Free energy of the spin-½ XY antiferromagnet in a field on the square–octagon lattice at T = 3

The infinite square–octagon lattice has sites A, B, C and D in each cell (x,y). The bonds are A–B, A–C, A–D(0,−1), B–C(−1,0), B–D, C–D and their translates, where a bare letter means cell 0. Each site has Pauli matrices X, Y, Z, and H is the sum of XᵢXⱼ + YᵢYⱼ over bonds and −2 Zᵢ over sites. Bound f = −T ln tr e^(−H/T) per site.

Bounds are rounded outwards (lower ones down, upper ones up). Gaps and their scale Δ come from the printed numbers, and Δ is rounded up.

Cover the lattice with copies of a tile of N sites. The product of their Gibbs states gives Nf ≤ −T ln tr e^(−H_tile/T) + ⟨cut bonds⟩ (Gibbs–Bogoliubov). For a lower bound, put bonds related by H's symmetries in one class, and divide each coupling in the tile by the share of its class that the tiles keep. H is then the mean of that tiling's symmetric images, and as f is concave in H, Nf is at least the scaled tile's free energy.

The tile 1 = A, 2 = B, 3 = C, 4 = D has these levels, with Sᶻ = ΣZᵢ/2.
Sᶻ = 0: on ↑↑↓↓, ↑↓↑↓, ↑↓↓↑, ↓↑↑↓, ↓↑↓↑, ↓↓↑↑, [0, 0, 2, 2, 0, 0; 0, 0, 2, 2, 0, 0; 2, 2, 0, 0, 2, 2; 2, 2, 0, 0, 2, 2; 0, 0, 2, 2, 0, 0; 0, 0, 2, 2, 0, 0] gives −4√2, 0 (×4), 4√2
Sᶻ = ±1: on ↑↑↑↓, ↑↑↓↑, ↑↓↑↑, ↓↑↑↑, [0, 2, 2, 0; 2, 0, 0, 2; 2, 0, 0, 2; 0, 2, 2, 0] gives −4, 0 (×2), 4
Sᶻ = ±2: 0
These are without the field, which adds −4 Sᶻ.
The trace is 2e^(8/3) + e^(1.886) + 2e^(4/3) + 6 + 2e^(−4/3) + e^(−1.89) + 2e^(−8/3) ≈ 49.78, and the cut bonds average zero, so f ≤ −2.9307. It lacks a class of bond, and so gives no lower bound.

These are the bounds from the most compact tiles found, with times that leave out that search.
N | bonds kept | f ≥ | f ≤ | time
4 | 4 of 6 | – | −2.9307 | <0.01 s
8 | 9 of 12 | −3.3331 | −2.9577 | 0.03 s
12 | 14 of 18 | −3.1379 | −2.9637 | 2 s

Now order the sites by y, then x, then letter. Give each a shield, a few earlier sites, and let h be its bonds to earlier sites plus its field. By strong subadditivity, f is at least the mean over sites of ⟨h⟩ − T[S(site and shield) − S(shield)]. Each term alone is at least −T ln λmax(R), where R is e^(−h/T) traced over the site.
A has the earlier neighbour D(0,−1), and R has eigenvalues 2.656, 2.762. Its shield then grows by C(−1,0), D(1,−1), D(−1,0).
B has the earlier neighbours A, C(−1,0), and R has eigenvalues 2.461, 2.867, 3.083, 3.488. Its shield then grows by D(1,−1), D(−1,0).
C has the earlier neighbour A, and R has eigenvalues 2.656, 2.762. Its shield then grows by B, D(1,−1), D(2,−1).
D has the earlier neighbours C, B, and R has eigenvalues 2.461, 2.867, 3.083, 3.488. Its shield then grows by D(−1,0), D(−2,0).
So −(3/4) ln(2.762 × 3.488 × 2.762 × 3.488) gives f ≥ −3.40. The Markov entropy decomposition instead minimizes that mean over density matrices that agree wherever their images under H's symmetries overlap, with shields grown to k sites. Its gap to the best tiling's f ≤ −2.9637 is given relative to Δ = 0.975, the most that the best lower bound lets f lie below −T ln 2.
k | unknown averages | f ≥ | gap/Δ | time
1 | 16 | −3.1376 | 18% | 0.2 s
2 | 22 | −3.0662 | 11% | 0.1 s
3 | 116 | −3.0558 | 9.4% | 0.3 s
4 | 490 | −3.0536 | 9.2% | 1 s

These are some uncertified averages in the density matrices that attain those bounds, with a dash where none of them holds the sites.
average | k = 1 | k = 2 | k = 4
⟨XX⟩ on A, B | −0.299 | −0.260 | −0.249
⟨XX⟩ on A, D(0,−1) | −0.295 | −0.257 | −0.235
⟨Z⟩ on A | 0.448 | 0.465 | 0.469
⟨XX⟩ on A, C(−1,0) | 0.452 | 0.175 | 0.076
⟨XX⟩ on D(0,−1), C(−1,0) | – | −0.363 | −0.025
⟨XX⟩ on C, B | 0.453 | 0.144 | 0.133

For comparison, the high-temperature series −T ln 2 − (7/2)T⁻¹ + (97/12)T⁻³ is no bound. It is set beside the bounds on f here.
T | k = 3 ≥ | tiles ≤ | series
12 | −8.606 | −8.578 | −8.605
6 | −4.712 | −4.659 | −4.705
3 | −3.056 | −2.963 | −2.947
3/2 | −2.509 | −2.359 | −0.978
3/4 | −2.390 | −2.174 | 13.974